The double occupancy of N5 in 1,2,4,5-tetrazine from density matrices under an energy cap

1,2,4,5-Tetrazine, C₂H₂N₄, is the planar ring N–N–CH–N–N–CH, numbered 1 to 6 in that order. The ring atoms lie on a circle in the yz plane, with z pointing from its centre to the middle of N1–N2 and numbers increasing from +z towards +y, and outside bonds are radial. Its bonds, and their symmetric copies, are N1–N2 = 1.31, N2–C3 = 1.33 and C–H = 1.09 Å. Ĥ is the Coulomb Hamiltonian of 6 π electrons (36 more are frozen) in 6 orbitals: π₁² π₂² π₃² of Hartree–Fock (RHF) in cc-pVDZ, and the 3 virtual π combinations closest to the STO-3G space. Its rounded integrals define a finite-basis problem, not the continuum one. Energies are in mEh, with totals counted from E(RHF) = −294.611 Eh. The Fock levels are π₁ −645, π₂ −489, π₃ −436 (31% each on C3 and C6), π₄ 112, π₅ 164 (35% each on C3 and C6) and π₆ 373 (19% each on C3 and C6). Percentages are uncertified weights of orbitals on atoms and, below, of vectors in excitations i → a of the RHF determinant (only the largest are listed).

ψ is the lowest of 52 ¹Ag states (in D₂h), and A is the double occupancy of N5, n↑n↓ in its atomic π orbital, averaged over its D₂h images. Operators are projected on these states. Atomic orbitals are the valence STO-3G functions, projected on the active orbitals and Löwdin-orthogonalized. Enclose ⟨A⟩ in ψ by semidefinite programs over the 117 elements of the one- and two-electron density matrices, given the electron number N, the spin S and an upper bound U on the energy. Bounds are rounded outwards. Widths are taken from the printed bounds; other table entries, intermediate steps and diagnostics use unrounded values.

On the ¹Ag states, verified factorizations give A₋ = 0 ≤ A ≤ A₊ = 0.75. Every state has ⟨O†O⟩ ≥ 0 for O ~ aa (D), a†a† (Q) and a†a (G), and ⟨O†O + OO†⟩ ≥ 0 for aaa (T1) and a†aa (T2). For O ~ a†a that keep its spin and spatial symmetry, the eigenstate ψ also obeys 2 Brillouin equations ⟨[Ĥ, O]⟩ = 0 (B) and, being the lowest, stability, ⟨[O†, [Ĥ, O]]⟩ ≥ 0 (St). So ⟨A⟩ lies between the extremes of A over all density matrices that pass these tests and have ⟨Ĥ⟩ ≤ U; no gap is needed. With U = −89.08, from full CI, verified dual solutions give these intervals, whose widths are in units of 0.0837, the distance from RHF's 0.2688 to the uncertified true 0.1851:
conditions | largest block | seconds | energy ≥ | ⟨A⟩ | width
D and occupations ≤ 2 | 8 | 0.22 | −1239 | [A₋, 0.532] | 6.4
DQ | 8 | 0.24 | −430 | [A₋, 0.299] | 3.6
DQG | 10 | 0.41 | −104 | [0.126, 0.228] | 1.2
DQG + B | 10 | 0.44 | −104 | [0.136, 0.216] | 0.96
DQG + T1 + T2 | 56 | 2.7 | −89.62 | [0.174, 0.195] | 0.25
DQG + T1 + T2 + B | 56 | 2.7 | −89.62 | [0.176, 0.193] | 0.20

B removes 22% of the DQG width. It cannot raise the energy bound, since the relaxed set is closed under orbital rotations. T1 and T2 take the distance from that bound to U from 14.92 to 0.54, for which a square-root law predicts a width of 0.102×√(0.54/14.92) ≈ 0.019; it is 0.021. Keeping occupations between 0 and 2, DQG + B gives [0.127, 0.220] without D, [0.129, 0.219] without Q and [A₋, 0.272] without G.

On states of this N and S, with the squares O†O sorted by O's spin, the DQG certificates read, with rounded multipliers, A − 0.126 ⪰ 0.00160(U − Ĥ) + squares, whose mean in ψ includes 30% from singlet D, 26% from triplet G and 25% from singlet G; and 0.228 − A ⪰ 0.00193(U − Ĥ) + squares, whose mean in ψ includes 50% from triplet G, 25% from singlet G and 14% from singlet D. DQG's extreme one-electron density matrices (uncertified) differ most in:
element | at the minimum | in ψ | at the maximum
π₁–π₅ | 0.110 | 0.015 | −0.074
π₃–π₆ | −0.067 | 0.001 | 0.086
π₂ | 1.798 | 1.889 | 1.942
π₄ | 0.203 | 0.116 | 0.070
The minimum has |⟨[Ĥ, O]⟩| = 130 for the rotation of π₁ into π₅, and a violated doublet T2 condition, led by a†(π₆) a(π₆) a(π₂). The maximum has |⟨[Ĥ, O]⟩| = 130 for the rotation of π₃ into π₆, and a violated doublet T2 condition, led by a†(π₆) a(π₆) a(π₃).

Looser caps give these intervals, beside the extremes over genuine states under the same cap:
cap U | all ¹Ag states (uncertified) | DQG | DQG + B | DQG + B + St
none | – | [A₋, A₊] | [A₋, 0.652] | [A₋, 0.554]
0 (RHF) | [0.072, 0.319] | [0.056, 0.321] | [0.078, 0.290] | [0.078, 0.287]
−82.6 (CISD) | [0.151, 0.220] | [0.116, 0.239] | [0.128, 0.225] | [0.128, 0.225]
−89.08 (full CI) | [0.1842, 0.1860] | [0.126, 0.228] | [0.136, 0.216] | [0.136, 0.216]

With no cap, B and St leave 74% of DQG's interval, and B alone 87%. The RHF value, 0.2688, is first excluded by DQG, and DQG + T1 + T2 + B proves that correlation in this space lowers ⟨A⟩ by 0.075 to 0.093.